Certifying the spin gap of an eight-site piece of the triangular lattice in the Hubbard model

The sites, with one orbital each, lie on a triangular grid:

 1       2   3
   4       5   6
     7   8

The nine nearest-neighbour bonds are 2–3, 5–6, 7–8, 1–4, 2–5, 3–5, 3–6, 4–7 and 5–8. The Hamiltonian is H = −t Σ hᵢⱼ + U Σ nᵢ↑nᵢ↓, where hᵢⱼ = Σσ (c†ᵢσ cⱼσ + h.c.) hops along a bond. Here t = 1 and U = 8, so energies are in units of t.

For nine electrons in this finite lattice model, E(S) is the lowest energy with total spin S. Which spin lies lowest, and by how much?

Bounds are rounded outwards (lower ones down, upper ones up). Gaps and percentages come from the rounded numbers.

The one-electron levels are −2.710, −1.608, −0.698, 0, 0.376, 1.210, 1.498 and 1.932, so nine free electrons leave an open shell, with one in the orbital at 0.376. Site by site, the frontier orbital is (0.57, −0.11, −0.30, −0.21, 0.34, −0.11, −0.49, 0.40) at 0.376.

S | multiplets | free electrons | E(S) ≤ (numerical eigenvector)
1/2 | 2,352 | −9.66 | 3.770
3/2 | 1,344 | −8.45 | 3.904
5/2 | 216 | −6.25 | 4.426
7/2 | 8 | −2.71 | 5.291

The trial states suggest Δ = E(3/2) − E(1/2) ≈ 0.134, but a positive lower bound on Δ needs a lower bound on E(3/2) above 3.770. We minimize ⟨H⟩ over moments for which ⟨A†B⟩ is a positive semidefinite matrix, and verify the dual solution in interval arithmetic. The sector enters as ⟨A†Z⟩ = 0 for Z = Σnᵢ − 9 and the total Sᶻ − S and S⁺, which annihilate a multiplet's top state. Moments are averaged over the symmetry (2↔6). Rung 0 draws A and B from 1, cᵢσ, nᵢ, nᵢ↑nᵢ↓, cᵢ↑cᵢ↓ and the spins Sᵢ, and each later rung adds a family, all together with adjoints, spin-rotated images and i ↔ j.

rung | added | moments | seconds | E(1/2) ≥ | E(3/2) ≥ | Δ ≥ | Δ ≤
0 | – | 304 and 304 | 0.1 | −1.540 | −0.419 | −4.189 | 5.444
1 | nᵢ↓cᵢ↑ on the 8 sites | 434 and 434 | 0.2 | 2.261 | 2.683 | −1.087 | 1.643
2 | Sᶻᵢcⱼ↑ + S⁻ᵢcⱼ↓ on the 9 bonds | 916 and 916 | 1.0 | 3.212 | 3.502 | −0.268 | 0.692
3 | Sᶻᵢcₖ↑ + S⁻ᵢcₖ↓ on the 7 pairs i, k two bonds apart | 1528 and 1528 | 3.3 | 3.346 | 3.585 | −0.185 | 0.558
4 | nᵢcⱼ↑ on the 9 bonds | 2390 and 2390 | 11 | 3.456 | 3.732 | −0.038 | 0.448
5 | three-site density matrices, ρ ⪰ 0 on the 10 connected triples | 3136 and 3136 | 24 | 3.585 | 3.833 | 0.063 | 0.319
6 | c†ᵢσ cⱼσ′ and cᵢσ cⱼσ′ on the 9 bonds | 3569 and 3569 | 32 | 3.586 | 3.835 | 0.065 | 0.318

Rung 5 is the first to prove Δ > 0, and the last bracket is 189% as wide as the expected gap. For the other spins, rung 2 without the condition on S⁺ gives E(S) ≥ 4.173 for all S ≥ 5/2. So the ground state is a doublet, and these bounds put every other spin at least 0.065 higher. Here the sectors are small enough for verified Cholesky factorizations of H − E. With the numerical eigenvectors they give 3.7698 ≤ E(1/2) ≤ 3.7699 and 3.9039 ≤ E(3/2) ≤ 3.9040, so 0.1340 ≤ Δ ≤ 0.1342. The differences of each rung's two lower bounds, 0.422, 0.290, 0.239, 0.276, 0.248 and 0.249 from rung 1 on, are only estimates. At rung 3, a rotation-invariant mixture with only ⟨S²⟩ ≥ 15/4 has 725 moments and gives E(3/2) ≥ 3.340, a loss of 0.245. Keeping Sᶻ = 3/2 but dropping the condition on S⁺ gives 3.582, a loss of 0.003.

Some uncertified moments at rung 6, beside the symmetry-averaged trial states', are:

moment | S = 1/2, optimum | S = 1/2, trial | S = 3/2, optimum | S = 3/2, trial
⟨Sᶻ₁⟩ | 0.151 | 0.214 | 0.252 | 0.225
⟨Sᶻ₂⟩ | 0.062 | −0.019 | 0.363 | 0.405
⟨Sᶻ₃⟩ | 0.131 | 0.199 | 0.326 | 0.358
⟨Sᶻ₄⟩ | −0.067 | −0.117 | −0.074 | −0.135
⟨Sᶻ₅⟩ | 0.074 | 0.123 | 0.138 | 0.142
⟨Sᶻ₇⟩ | 0.120 | 0.223 | 0.207 | 0.246
⟨Sᶻ₈⟩ | −0.033 | −0.103 | −0.076 | −0.146
⟨h₁₄⟩ | 0.773 | 0.773 | 0.729 | 0.786
⟨h₂₃⟩ | 0.603 | 0.610 | 0.403 | 0.371
⟨h₂₅⟩ | 0.596 | 0.570 | 0.546 | 0.529
⟨h₃₅⟩ | 0.525 | 0.601 | 0.599 | 0.638
⟨h₄₇⟩ | 0.698 | 0.570 | 0.658 | 0.580
⟨h₅₈⟩ | 0.839 | 0.784 | 0.826 | 0.825
⟨h₇₈⟩ | 0.789 | 0.712 | 0.779 | 0.751
electrons per orbital at −0.698 | 1.554 | 1.456 | 1.506 | 1.506
electrons per orbital at 0.000 | 1.417 | 1.555 | 1.044 | 1.000
electrons per orbital at 0.376 | 1.042 | 1.002 | 1.035 | 1.021
electrons per orbital at 1.210 | 0.609 | 0.618 | 0.746 | 0.738
electrons per orbital at 1.498 | 0.518 | 0.528 | 0.723 | 0.780

For other values of U the first rungs give these lower bounds on Δ.

U | E(1/2) ≤ | E(3/2) ≤ | difference | rung 1 | rung 2 | rung 3 | rung 4
−8 | −36.306 | −29.987 | 6.319 | 5.341 | 5.710 | 5.803 | 6.041
−2 | −15.319 | −13.305 | 2.014 | 1.746 | 1.857 | 1.897 | 1.970
1 | −7.217 | −6.300 | 0.917 | 0.772 | 0.870 | 0.884 | 0.901
2 | −5.070 | −4.392 | 0.678 | 0.258 | 0.532 | 0.568 | 0.619
4 | −1.560 | −1.185 | 0.375 | −0.484 | 0.062 | 0.130 | 0.232
16 | 12.607 | 12.580 | −0.027 | −1.420 | −0.428 | −0.345 | −0.162